Raising a lower bound with cutting planes, one fixed square at a time: one N=O bond and one lone pair of dinitrogen trioxide with its O1–N2–N3–O4 dihedral at 150°

Dinitrogen trioxide (N₂O₃, SMILES O=N[N+](=O)[O-], with its heavy atoms numbered from the left), turned about its N2–N3 bond so that the dihedral O1–N2–N3–O4 is 150° (from 180°). Bond lengths in Å: O1–N2 1.16. We keep 6 electrons in 5 atom-centred combinations of RHF/6-31G orbitals, and freeze the other 32. They are 1 = sp(O1→N2), 2 = sp(N2→O1), 3 = sp(O1), 4 = p(O1), 5 = p(N2).

Let a_p and b_p remove an up and a down electron from orbital p, and E_pq = a_p†a_q + b_p†b_q. Then H = Σ h_pq E_pq + ½ Σ (pq|rs) (E_pq E_rs − δ_qr E_ps) is defined by these rounded integrals, with h_pq = h_qp and (pq|rs) = (qp|rs) = (rs|pq). Any others are set to zero. That can drop small repulsion integrals, apart from their mean field, which we add to h. With that and the rounding, this H is only a model of the active space. Energies are in millihartree.
h11 = −4430, h22 = −3454, h33 = −4144, h44 = −3878, h55 = −2884, h12 = −839, h13 = −317, h14 = 1, h23 = −142, h25 = −1, h35 = −1, h45 = −123
(11|11) = 1104, (11|22) = 638, (11|33) = 737, (11|44) = 823, (11|55) = 470, (22|22) = 971, (22|33) = 422, (22|44) = 481, (22|55) = 746, (33|33) = 890, (33|44) = 767, (33|55) = 340, (44|44) = 824, (44|55) = 388, (55|55) = 759
(12|12) = 20, (13|13) = 50, (14|14) = 83, (15|15) = 3, (23|23) = 19, (24|24) = 4, (25|25) = 79, (34|34) = 129, (35|35) = 2, (45|45) = 5
(11|12) = 32, (11|13) = 66, (11|23) = −4, (11|45) = −9, (22|12) = 45, (22|13) = 44, (22|23) = −84, (22|45) = −6, (33|12) = −16, (33|13) = −47, (33|23) = 49, (33|45) = −20, (44|12) = 5, (44|13) = 31, (44|23) = 20, (44|45) = −14, (55|12) = 13, (55|13) = 33, (55|23) = −62, (55|45) = −12
(12|13) = 11, (12|23) = −7, (12|45) = 6, (13|23) = −17, (13|45) = 3, (14|15) = 5, (14|24) = 6, (14|25) = 21, (14|34) = 58, (14|35) = −4, (15|24) = 3, (15|25) = 6, (15|34) = 4, (24|25) = 8, (24|34) = 11, (25|34) = 15, (25|35) = −11, (34|35) = −9

E₀ is the lowest energy of this finite-basis H for 6 electrons with total spin 0. ⟨H⟩ is linear in the moments γ_pq = ⟨E_pq⟩ and Γ(pq|rs) = ⟨E_pq E_rs⟩ − δ_qr γ_ps, the spin-free one- and two-electron reduced density matrices (RDMs). As H is real, we can take the state to be real, with γ_pq = γ_qp and Γ(pq|rs) = Γ(rs|pq) = Γ(qp|sr). Minimizing ⟨H⟩ over all values of the moments that meet a chosen set of necessary conditions is a semidefinite program, and gives a lower bound (the variational 2-RDM method, or bootstrap).

Our operators are the excitations E_pq, the triplet excitations M_pq = √6 b_p†a_q, the singlet pairs S_pq = b_q a_p + b_p a_q, the triplet pairs T_pq = √6 a_q a_p, the hole pairs S† and T†, and c_p = √2 a_p and c†. The square roots only clear fractions. Averaging a state over all directions of its spin leaves γ and Γ unchanged, so we always do so, for trial states too. Then γ and Γ determine the averages of our operators' products. Normal ordering gives
⟨S_pq†S_rs⟩ = Γ(pr|qs) + Γ(ps|qr)
For holes, add 2δ_pq w_rs + 2δ_rs w_pq − δ_ps w_rq − δ_rq w_ps to each Γ(pq|rs), where w = δ − γ.

The N-representability conditions that we impose are:
- Sum rules, two for the number of electrons and one for the total spin: Σ γ_pp = 6, Σ_r Γ(pq|rr) = 5γ_pq and Σ_r Γ(pr|rq) = −γ_pq.
- Box bounds: 0 ≤ γ_pp ≤ 2, 0 ≤ Γ(pp|qq) ≤ 4, and any other γ is within ±1 and Γ within ±2.
- ⟨A†A⟩ ≥ 0 for each single operator A above.
- The square O†O has ⟨O†O⟩ ≥ 0 for every real combination O of the operators in a chosen basis, so that their moment matrix ⟨A†B⟩ is positive semidefinite. It has a block for each type of operator, and the constant 1 counts as type E. Complete blocks give the P (S, T), Q (S†, T†) and G (E, M) conditions.

This H is small enough to diagonalize, so we do that first. To make a trial state, we take the main kets of the exact lowest state, and optimize and round their amplitudes. This trial state, which we don't normalize, gives an upper bound. In its kets, pq creates the singlet pair a_p†b_q† + a_q†b_p†, and pp creates a_p†b_p†.
ψ = 100|12 33 45⟩ + 98|11 33 45⟩ + 75|12 33 44⟩ + 74|22 33 44⟩ + 73|22 33 45⟩ + 67|11 33 55⟩ + 59|11 33 44⟩ + 51|12 33 55⟩ + 30|22 33 55⟩ − 7|11 44 55⟩ + 7|14 25 33⟩ − 6|11 23 44⟩ − 5|12 44 55⟩ − 4|11 22 33⟩ + 4|11 23 55⟩ − 4|13 22 55⟩ − 3|11 22 45⟩ + 3|13 22 44⟩ − 3|13 22 45⟩ − 3|22 44 55⟩
Its energy is U ≈ −15918.985, and its correlation energy, counted from the determinant of its most occupied natural orbitals, is 87. The orbitals hold 1.10, 0.90, 2.00, 1.10 and 0.90 electrons. By the gap we mean U minus the lower bound, and by a gain or loss a rise or fall of the lower bound. We also solve with complete blocks beforehand, and use that bound and E₀ to judge our progress and decide when to stop.

We start with these operators in the basis:
Complete blocks: E, M
The bound is then −15932.56.

Instead of enlarging the basis, we now add cutting planes: single conditions ⟨O†O⟩ ≥ 0, in which O has up to 3 terms with fixed coefficients. The most violated cut on a few operators is the lowest eigenvector of their moment matrix at the minimizer. We also try 1 − θ times that matrix plus θ times the trial state's, which favours an O that nearly annihilates ψ. The eigenvectors are scaled and rounded to integers.

If the square averages to −v at the minimizer and to s in ψ, then moving the minimizer a fraction v/(v + s) of the way to ψ satisfies the cut. So its gain has the ceiling gap × v/(v + s). At each step we search all the operators, in the basis or not, for small sets that give a violated cut, and shortlist up to ten by cheap estimates that use ψ. We make their cuts for θ = 0, 0.5, 0.8 and 0.95, and discard any that the minimizer satisfies. We try the rest by solving again, and keep the best. Those that we show or work through are picked afterwards: the winner, and a random sample that favours cuts from the same set. Choices are made before rounding, and ties or very near ties are broken arbitrarily. Gains, losses and computed bounds follow from the rounded gaps, so a very small gain or loss shows as zero. Moments, matrix entries, weights and other diagnostics are each rounded from unrounded values, so they can disagree in the last digits, or show as zero when small. Numbers are computed in floating point unless they are called proved. Proved bounds are rounded outwards, and the windows between them come from the printed numbers, as do percentages. By the minimizer we mean the optimal moments, taken near their analytic centre if they aren't unique.

The dual solution is a certificate: it writes ⟨H⟩ as the bound plus nonnegative terms, such as weighted squares. A term's slack is its value in ψ, so the slacks add up to the gap and show where the bound, or ψ, falls short. In a tight certificate, an operator's square can therefore have a large weight only if the operator nearly annihilates ψ. A certificate's split into squares isn't unique, so squares that we quote in different places can come from different splits.

Step 1. The gap is 13.57. We try 20 cuts, and show 7.
Slack in each block or other part of the certificate, leaving out any that rounds to zero: single operators 0.2, E 7.7, M 5.7.
The minimizer has Γ(34|34) = −0.08 (−0.02 in ψ; coefficient 129 in ⟨H⟩, counting every term with this moment). For A = S33†, B = S44† and C = S45†,
⟨A†A⟩ = 4 − 4γ33 + 2Γ(33|33) = 0.0085
⟨A†B⟩ = 2Γ(34|34) = −0.157, ⟨B†B⟩ = 4 − 4γ44 + 2Γ(44|44) = 0.41
⟨A†C⟩ = 2Γ(34|35) = 0.145, ⟨B†C⟩ = −2γ45 + 2Γ(44|45) = −0.75, ⟨C†C⟩ = 2 − γ44 − γ55 + Γ(44|55) + Γ(45|54) = 1.40
In ψ, these entries are 0.0051; −0.0435, 0.434; 0.0765, −0.757, 1.366.
θ | O | ⟨O†O⟩ | in ψ | ceiling | gain
0 | 4A + 3B + C | −1.9 | 0.38 | 11.3 | 3.26
0.5 | 5A + 4B + 2C | −3.0 | 0.21 | 12.7 | 3.42
0.8 | 8A + 5B + 2C | −6.5 | 0.47 | 12.7 | 3.84
0.95 | 10A + 3B + C | −5.1 | 0.16 | 13.2 | 3.87
0.8 | 12 S33† + 2 S44† + S11† | −7.4 | 0.60 | 12.6 | 6.07
0 | 3 S33† + S44† | −0.46 | 0.22 | 9.2 | 2.24
0 | 5 S33† + S55† | −0.47 | 0.39 | 7.4 | 0.36
We keep the square of 12 S33† + 2 S44† + S11†. To see why S33† and S44† go together, note that S33†|12 44 55⟩ = S44†|12 33 55⟩. These kets have amplitudes −5 and 51 in ψ, so they cancel in S33† + 0.098 S44†. Its square averages to 0.00077 in ψ, against 0.0051 for S33† alone.

Step 2. The gap is 7.50. We try 14 cuts, and show 6.
Slack by part: single operators 0.4, E 3.9, M 2.4, cuts 0.8.
Terms with most slack, taking at most one from each block: the square of E22 + 0.97 E55 + 0.53 E12 − 1.31 + … with weight 216 has 1.1; the square of S33† + 0.17 S44† + 0.08 S11† with weight 195 has 0.8.
The minimizer has Γ(14|34) = −0.013 (0.001 in ψ; coefficient 116 in ⟨H⟩) and Γ(44|44) = 0.399 (0.415 in ψ). For A = S13†, B = S44† and C = S45†,
⟨A†A⟩ = 2 − γ11 − γ33 + Γ(11|33) + Γ(13|31) = 0.0038
⟨A†B⟩ = 2Γ(14|34) = −0.025, ⟨B†B⟩ = 4 − 4γ44 + 2Γ(44|44) = 0.421
⟨A†C⟩ = Γ(14|35) + Γ(15|34) = 0.0054, ⟨B†C⟩ = −2γ45 + 2Γ(44|45) = −0.754, ⟨C†C⟩ = 2 − γ44 − γ55 + Γ(44|55) + Γ(45|54) = 1.39
In ψ, these entries are 0.0024; 0.002, 0.434; −0.001, −0.757, 1.366.
θ | O | ⟨O†O⟩ | in ψ | ceiling | gain
0 | 3A + 2B + C | −0.18 | 0.11 | 4.7 | 0.23
0.5 | 11A + 7B + 4C | −2.3 | 1.2 | 4.9 | 0.27
0.8 | 7A + 2B + C | −0.38 | 0.23 | 4.7 | 0.20
0.8 | 12 S33† + 3 S11† + 2 S12† | −0.28 | 0.86 | 1.84 | 0.01
0.8 | 21 S33† + 2 S44† + S11† | −0.37 | 0.24 | 4.5 | 0.03
0.5 | 25 S34† − S25† | −0.29 | 0.17 | 4.7 | 0.02
We keep the square of 11 S13† + 7 S44† + 4 S45†. Note that S44†|12 33 55⟩ = −S45†|12 33 45⟩. These kets have amplitudes 51 and 100 in ψ, so they cancel in S44† + 0.51 S45†. Its square averages to 0.017 in ψ, against 0.43 for S44† alone.

Step 3. The gap is 7.23. We try 17 cuts, and show 5.
The minimizer has Γ(34|35) = 0.027 (0.038 in ψ; coefficient −18 in ⟨H⟩). For A = S33†, B = S55† and C = S45†,
⟨A†A⟩ = 4 − 4γ33 + 2Γ(33|33) = 0.0051
⟨A†B⟩ = 2Γ(35|35) = −0.0562, ⟨B†B⟩ = 4 − 4γ55 + 2Γ(55|55) = 0.800
⟨A†C⟩ = 2Γ(34|35) = 0.053, ⟨B†C⟩ = −2γ45 + 2Γ(45|55) = −1.039, ⟨C†C⟩ = 2 − γ44 − γ55 + Γ(44|55) + Γ(45|54) = 1.386
In ψ, these entries are 0.0051; −0.0563, 0.826; 0.0765, −1.042, 1.366.
θ | O | ⟨O†O⟩ | in ψ | ceiling | gain
0 | 5A + 3B + 2C | −0.22 | 0.36 | 2.74 | 0.02
0.5 | 17A + 5B + 3C | −1.4 | 1.4 | 3.6 | 0.02
0 | 16 S11† + 12 S12† + 3 S44† | −0.84 | 7.6 | 0.72 | 0.01
0.5 | 24 S33† + 2 S55† + S22† | −1.9 | 0.76 | 5.2 | 0.05
0.5 | 10 S23† + 3 S44† − 2 S55† | −0.54 | 0.57 | 3.5 | 0.13
We keep the square of 10 S23† + 3 S44† − 2 S55†. Note that S44†|12 33 55⟩ = S55†|12 33 44⟩. These kets have amplitudes 51 and 75 in ψ, so they cancel in S44† − 0.68 S55†. Its square averages to 0.055 in ψ, against 0.43 for S44† alone.

Step 4. The gap is 7.10. We try 18 cuts, and show 8.
The minimizer has Γ(13|13) = −0.029 (−0.009 in ψ; coefficient 50 in ⟨H⟩). For A = S33†, B = S11† and C = S44†,
⟨A†A⟩ = 4 − 4γ33 + 2Γ(33|33) = 0.004534
⟨A†B⟩ = 2Γ(13|13) = −0.0588, ⟨B†B⟩ = 4 − 4γ11 + 2Γ(11|11) = 0.6675
⟨A†C⟩ = 2Γ(34|34) = −0.02732, ⟨B†C⟩ = 2Γ(14|14) = −0.075, ⟨C†C⟩ = 4 − 4γ44 + 2Γ(44|44) = 0.4256
In ψ, these entries are 0.00512; −0.0178, 0.69; −0.04346, −0.012, 0.434.
θ | O | ⟨O†O⟩ | in ψ | ceiling | gain
0 | 10A + B + C | −0.33 | 0.39 | 3.3 | 0.22
0.5 | 30A + 3C + 2B | −2.3 | 1.2 | 4.7 | 0.30
0.8 | 21A + 2C + B | −0.70 | 0.24 | 5.3 | 0.11
0.95 | 29A + 3C + B | −0.30 | 0.24 | 3.9 | 0.00
0.8 | 13 S33† + 2 S11† + S12† | −0.25 | 1.0 | 1.42 | 0.01
0 | 27 S33† + 3 S11† + 2 S55† | −3.0 | 4.2 | 3.0 | 0.05
0.5 | 27 S34† + S15† | −0.28 | 0.26 | 3.7 | 0.02
0.95 | 24 S34† − S25† | −0.33 | 0.16 | 4.8 | 0.03
We keep the square of 30 S33† + 3 S44† + 2 S11†. Since S33† puts an electron into the nearly full sp(O1), it nearly annihilates ψ, and its square averages to only 0.0051 there.

Step 5. The gap is 6.80. We try 12 cuts, and show 6.
For A = S34† and B = S25†,
⟨A†A⟩ = 2 − γ33 − γ44 + Γ(33|44) + Γ(34|43) = 0
⟨A†B⟩ = Γ(23|54) + Γ(24|53) = 0.0172, ⟨B†B⟩ = 2 − γ22 − γ55 + Γ(22|55) + Γ(25|52) = 0.543
In ψ, these entries are 0.00102; 0.0199, 0.53.
θ | O | ⟨O†O⟩ | in ψ | ceiling | gain
0 | 26A − B | −0.35 | 0.18 | 4.5 | 0.04
0.5 | 25A − B | −0.32 | 0.17 | 4.4 | 0.03
0.8 | 24A − B | −0.28 | 0.16 | 4.3 | 0.03
0.95 | 26 S34† + S15† | −0.20 | 0.25 | 3.0 | 0.01
0 | 12 S23† + 9 S44† + 5 S45† | −1.6 | 1.1 | 4.0 | 0.16
0.8 | T12† + T45† | −0.0031 | 0.0035 | 3.2 | 0.04
We keep the square of 12 S23† + 9 S44† + 5 S45†. Since S23† puts an electron into the nearly full sp(O1), it nearly annihilates ψ, and its square averages to only 0.0036 there.

Step 6. The gap is 6.64. We try 17 cuts, and show 8.
For A = S34† and B = S15†,
⟨A†A⟩ = 2 − γ33 − γ44 + Γ(33|44) + Γ(34|43) = 0
⟨A†B⟩ = Γ(13|54) + Γ(14|53) = −0.01263, ⟨B†B⟩ = 2 − γ11 − γ55 + Γ(11|55) + Γ(15|51) = 0.554
In ψ, these entries are 0.001016; −0.01933, 0.567.
θ | O | ⟨O†O⟩ | in ψ | ceiling | gain
0 | 36A + B | −0.36 | 0.49 | 2.81 | 0.02
0.5 | 30A + B | −0.20 | 0.32 | 2.55 | 0.01
0.8 | 27A + B | −0.13 | 0.26 | 2.21 | 0.01
0.95 | 26A + B | −0.10 | 0.25 | 1.90 | 0.00
0 | 22 S33† + 3 S44† + 2 S11† | −0.34 | 1.7 | 1.11 | 0.08
0 | 10 S33† + S11† + S55† | −0.24 | 0.54 | 2.04 | 0.01
0.8 | 25 S34† − S25† | −0.13 | 0.17 | 2.88 | 0.01
0.5 | 2 S34† + S35† | −0.0034 | 0.0051 | 2.66 | 0.01
We keep the square of 22 S33† + 3 S44† + 2 S11†.

With 6 cuts, the bound is −15925.55 and the gap is 6.56. We stop here, because our limited search finds no candidate that gains much, though a wider one might. These are the cuts' weights in the final certificate, and what each is now worth:
step | gain when added | weight now | loss if removed now
1 | 6.07 | 0 | 0.00
2 | 0.27 | 0 | 0.00
3 | 0.13 | 0.10 | 0.01
4 | 0.30 | 0.12 | 0.05
5 | 0.16 | 0.19 | 0.17
6 | 0.08 | 0.33 | 0.08
Putting the cuts' terms into the basis instead (7 more operators), so that the solver can choose the coefficients, leaves a gap of 6.06.

For comparison, we can always take the most violated cut that we find, with θ = 0. To offset the factors √6, we divide the violations in blocks M, T and T† by 3 before comparing them. That gives these cuts and gaps: 5 S33† + 2 S44† + S11† → 10.60; 3 S33† + 2 S44† + S45† → 9.82; 6 S33† + S11† + S55† → 8.91; 7 S33† + S11† + S44† → 7.68; 3 S23† + 2 S44† + S45† → 7.25; 14 S33† + 2 S44† + S11† → 6.77. After as many cuts, the search above had 6.56.

Completing every block, which gives all of P, Q and G, would leave a gap of 3.56. Adding the T1 and T2 conditions as well, ⟨O†O + OO†⟩ ≥ 0 for every cubic O, would leave 0.736.

The sum-of-squares certificate for the conditions that we chose, rounded to rational numbers and verified in exact arithmetic, proves E₀ ≥ −15925.56.

With the trial state, we have proved −15925.56 ≤ E₀ ≤ −15918.98, a window of 6.58, or 7.6% of ψ's correlation energy. Our earlier diagonalization gave E₀ ≈ −15919.67, so the lower bound is off by 5.89 and the upper by 0.69.